Hydrogen near a hard wall

Let r₁ and r₂ be the distances from z = −0.75 and z = 0.75 on the axis. An electron is kept to z > 0, with ψ = 0 on the boundary and H = −½∇² − 1/r₂, in atomic units. Enclose E, the lowest level with L_z = 2, in the 3D continuum.

Bounds are rounded outwards (lower ones down, upper ones up), as are the least and greatest ratios before they are added. Gaps come from the printed numbers.

Removing the wall gives E ≥ −1/18. Moving it up to the nucleus instead gives E ≤ −1/32.

With ξ, η = (r₁ ± r₂)/1.5 and ψ = (x + iy)² f(ξ)g(η), 2r₁r₂(H − ε)ψ/ψ = α(ξ) + β(η), where
  αf = (1 − ξ²)f″ − 6ξf′ − (1.125εξ² + 1.5ξ)f,
  βg = (η² − 1)g″ + 6ηg′ + (1.125εη² − 1.5η)g.
For positive f and g that vanish at the wall, min α + min β ≥ 0 proves E ≥ ε, and max α + max β ≤ 0 proves E ≤ ε, since (H − ε)ψ/ψ then has one sign (Barta). Write ε = −p²/1.125. Put t = (ξ − 1)/(ξ + 1) in f and η = 1 − t in g, with derivatives in t from now on. The form f = e^(−pξ)(ξ + 1)^σ u(t), with σ = 0.75/p − 3, keeps α bounded. When a quotient's numerator and denominator are expanded in t^j(1 − t)^(n − j), it is a weighted mean of the ratios of their coefficients.

At p = 0.195:
  338αu = −(338t − 676t² + 338t³)u″ − (1014 − 367.64t − 910t²)u′ − (956.68755 + 814t)u,
  u = 2 + t,
  α = (−2927.3751 − 2217.04755t + 96t²)/[338(2 + t)],
  with ratios −2927.3751/676 ≈ −4.330, −8071.79775/1690 ≈ −4.776, −5048.42265/1014 ≈ −4.979.
  βg = −(2t − t²)g″ − (6 − 6t)g′ − (1.538025 − 1.57605t + 0.038025t²)g, and a finite β needs g″(1) = 0,
  g = (1 − t)(13 − 2t + t²) = 13 − 15t + 3t² − t³,
  β = (70.005675 − 24.4353t + 18.81555t² + 1.6521t³ − 0.038025t⁴)/(13 − 2t + t²),
  with ratios 70.005675/13 ≈ 5.385, 255.5874/50 ≈ 5.112, 365.5437/73 ≈ 5.007, 246/48 ≈ 5.125, 66/12 ≈ 5.500.
Since −4.98 + 5.00 > 0, E ≥ −0.03380.

At p = 0.192:
  αu = −(t − 2t² + t³)u″ − (3 − 0.9555t − 2.8125t²)u′ − (3.029886 + 2.6337890625t)u,
  u = 1 + t,
  α = (−6.029886 − 4.7081750625t + 0.1787109375t²)/(1 + t),
  with ratios −6.029886/1 ≈ −6.030, −16.7679470625/3 ≈ −5.589, −10.559350125/2 ≈ −5.280.
  βg = −(2t − t²)g″ − (6 − 6t)g′ − (1.536864 − 1.573728t + 0.036864t²)g,
  g = (1 − t)(26 − 3t + t³) = 26 − 29t + 3t² + t³ − t⁴,
  β = (134.041536 − 2.47248t − 41.679648t² + 34.573728t³ + 1.573728t⁴ − 0.036864t⁵)/(26 − 3t + t³),
  with ratios 134.041536/26 ≈ 5.155, 667.7352/127 ≈ 5.258, 1288.845792/248 ≈ 5.197, 1235.115264/243 ≈ 5.083, 606/120 ≈ 5.050, 126/24 ≈ 5.250.
Since −5.27 + 5.26 < 0, E ≤ −0.03276.

Polynomials fitted to flatten α and β do better, and are checked exactly. Numerical solutions guide the fits and each ε. The ranges are taken at ε ≈ E, and gaps are relative to the free level's binding 1/18.
degree | range of α | range of β | lower | upper | relative gap | seconds
2 | 9.8e-4 | 1.5 | −0.0354 | −0.0310 | 0.079 | 0.1
3 | 4.6e-6 | 0.38 | −0.03333 | −0.03234 | 0.018 | 0.1
4 | 1.6e-7 | 0.11 | −0.03334 | −0.03305 | 0.0052 | 0.09
6 | 1.1e-9 | 0.0062 | −0.033215 | −0.033198 | 3.1e-4 | 0.08
8 | 3.5e-11 | 3.1e-4 | −0.03320698 | −0.03320618 | 1.4e-5 | 0.1
11 | 3.4e-13 | 2.9e-6 | −0.0332065871 | −0.0332065795 | 1.4e-7 | 0.1
α and β approach the separation constants −5.163 and 5.163 (uncertified).

Varying the nucleus's z:
nucleus's z | lower | upper
0.525 | −0.032593 | −0.032592
0.675 | −0.033000 | −0.032999
0.75 | −0.033207 | −0.033206
1.05 | −0.034063 | −0.034062